A parabolic quantum dot with Dresselhaus coupling

An electron in the continuum plane has H = ½π² + ½r² + 1.25(σ_xπ_x − σ_yπ_y), with π = p, Pauli matrices σ and ħ = m = e = 1. Enclose E, the second level with J = L_z − σ_z/2 = 1/2.

Bounds, including intermediate ones, are rounded outwards (lower ones down, upper ones up). Relative gaps and percentages come from the printed numbers.

With n₊ and n₋ circular quanta, L_z = n₊ − n₋ and the energy is 1 + n₊ + n₋. The coupling raises n₊ while turning ↓ to ↑, with the squared element 1.5625(n₊ + 1), and raises n₋ while turning ↑ to ↓, with 1.5625(n₋ + 1). The sector is a chain with energies aᵢ and bonds bᵢ from i to i + 1:
i | n₊, n₋, spin | aᵢ | bᵢ²
0 | 0, 0, ↓ | 1 | 1.5625
1 | 1, 0, ↑ | 2 | 1.5625
2 | 1, 1, ↓ | 3 | 3.125
3 | 2, 1, ↑ | 4 | 3.125
4 | 2, 2, ↓ | 5 | 4.6875
5 | 3, 2, ↑ | 6 | 4.6875
6 | 3, 3, ↓ | 7 | 6.25
7 | 4, 3, ↑ | 8 | 6.25
8 | 4, 4, ↓ | 9 | 7.8125
9 | 5, 4, ↑ | 10 | 7.8125
10 | 5, 5, ↓ | 11 | 9.375
11 | 6, 5, ↑ | 12 | 9.375

Cutting the chain gives upper bounds. For lower bounds, Cauchy–Schwarz trades each bond b of the tail for shifts −w and −b²/w of its two sites. If the tail then stays above ε, there are at most as many levels below ε as negative pivots dᵢ = aᵢ − ε − bᵢ²/dᵢ₊₁.

Keep 5 sites, with w alternating between 1.3 and 1.03 from b₄ on. Site 5 becomes 6 − 1.03 − 4.6875/1.3 ≥ 1.36, and site 6 becomes 7 − 1.3 − 4.6875/1.03 ≥ 1.14. Every two sites these rise by 0.80 and 0.48. At ε = 1.08:
  d₄ = 3.92 − 1.3 ≈ 2.62
  d₃ = 2.92 − 3.125/2.62 ≈ 1.727
  d₂ = 1.92 − 3.125/1.727 ≈ 0.111
  d₁ = 0.92 − 1.5625/0.111 ≈ −13.2
  d₀ = −0.08 + 1.5625/13.2 ≈ 0.038
With one negative pivot, E ≥ 1.08. The plain cut at ε = 1.22 has
  d₄ = 3.78
  d₃ = 2.78 − 3.125/3.78 ≈ 1.95328
  d₂ = 1.78 − 3.125/1.95328 ≈ 0.18013
  d₁ = 0.78 − 1.5625/0.18013 ≈ −7.89
  d₀ = −0.22 + 1.5625/7.89 ≈ −0.022
With two negative pivots, E ≤ 1.22.

Keep 10 sites, with w alternating between 0.88 and 0.94 from b₉ on. Site 10 becomes 11 − 0.94 − 7.8125/0.88 ≥ 1.182159, and site 11 becomes 12 − 0.88 − 9.375/0.94 ≥ 1.146595. Every two sites these rise by 0.22 and 0.34. At ε = 1.104530:
  d₉ = 8.89547 − 0.88 ≈ 8.01547
  d₈ = 7.89547 − 7.8125/8.01547 ≈ 6.9207923
  d₇ = 6.89547 − 6.25/6.9207923 ≈ 5.9923942
  d₆ = 5.89547 − 6.25/5.9923942 ≈ 4.8524812
  d₅ = 4.89547 − 4.6875/4.8524812 ≈ 3.92946935
  d₄ = 3.89547 − 4.6875/3.92946935 ≈ 2.702560835
  d₃ = 2.89547 − 3.125/2.702560835 ≈ 1.739159304
  d₂ = 1.89547 − 3.125/1.739159304 ≈ 0.098624827
  d₁ = 0.89547 − 1.5625/0.098624827 ≈ −14.947397
  d₀ = −0.10453 + 1.5625/14.947397 ≈ 0.0000033
With one negative pivot, E ≥ 1.104530. The plain cut at ε = 1.104548 has
  d₉ = 8.895452
  d₈ = 7.895452 − 7.8125/8.895452 ≈ 7.0171942
  d₇ = 6.895452 − 6.25/7.0171942 ≈ 6.00478262
  d₆ = 5.895452 − 6.25/6.00478262 ≈ 4.85461499
  d₅ = 4.895452 − 4.6875/4.85461499 ≈ 3.92987594
  d₄ = 3.895452 − 4.6875/3.92987594 ≈ 2.70266626
  d₃ = 2.895452 − 3.125/2.70266626 ≈ 1.73918641
  d₂ = 1.895452 − 3.125/1.73918641 ≈ 0.09863483
  d₁ = 0.895452 − 1.5625/0.09863483 ≈ −14.94581
  d₀ = −0.104548 + 1.5625/14.94581 ≈ −0.0000036
With two negative pivots, E ≤ 1.104548.

In exact arithmetic, with gaps relative to the oscillator energy 1:
sites | first w | lower | upper | relative gap | seconds
2 | 1.6 | 0.3 | 2.9 | 2.6 | 0.04
3 | 2 | 0.9 | 2.1 | 1.2 | 0.04
4 | 1.2 | 1.08 | 1.43 | 0.35 | 0.03
5 | 1.3 | 1.08 | 1.22 | 0.14 | 0.04
6 | 1 | 1.103 | 1.133 | 0.030 | 0.04
8 | 0.91 | 1.1045 | 1.1056 | 0.0011 | 0.04
10 | 0.88 | 1.104530 | 1.104548 | 1.8e-5 | 0.04
12 | 0.86 | 1.10453098 | 1.10453114 | 1.6e-7 | 0.05
15 | 0.89 | 1.10453099032 | 1.10453099039 | 7.0e-11 | 0.05

The eigenstate's weights on sites 0 to 9 are about 0.25161, 0.00176, 0.28266, 0.29203, 0.12495, 0.03793, 0.00755, 0.00131, 1.7e-4 and 2.1e-5 (uncertified). They give ⟨σ_z⟩ ≈ −0.334. Second-order perturbation theory from site 1 gives 2 + 1.5625/1 − 1.5625/1 ≈ 2.000, which is above the best upper bound by 90% of 1.

The lowest level at six values of J:
J | without the coupling | lower | upper
3/2 | 2 | 0.39855 | 0.39856
1/2 | 1 | −0.11494 | −0.11493
−1/2 | 1 | −0.11494 | −0.11493
−3/2 | 2 | 0.39855 | 0.39856
−5/2 | 3 | 1.01835 | 1.01836
−7/2 | 4 | 1.69482 | 1.69483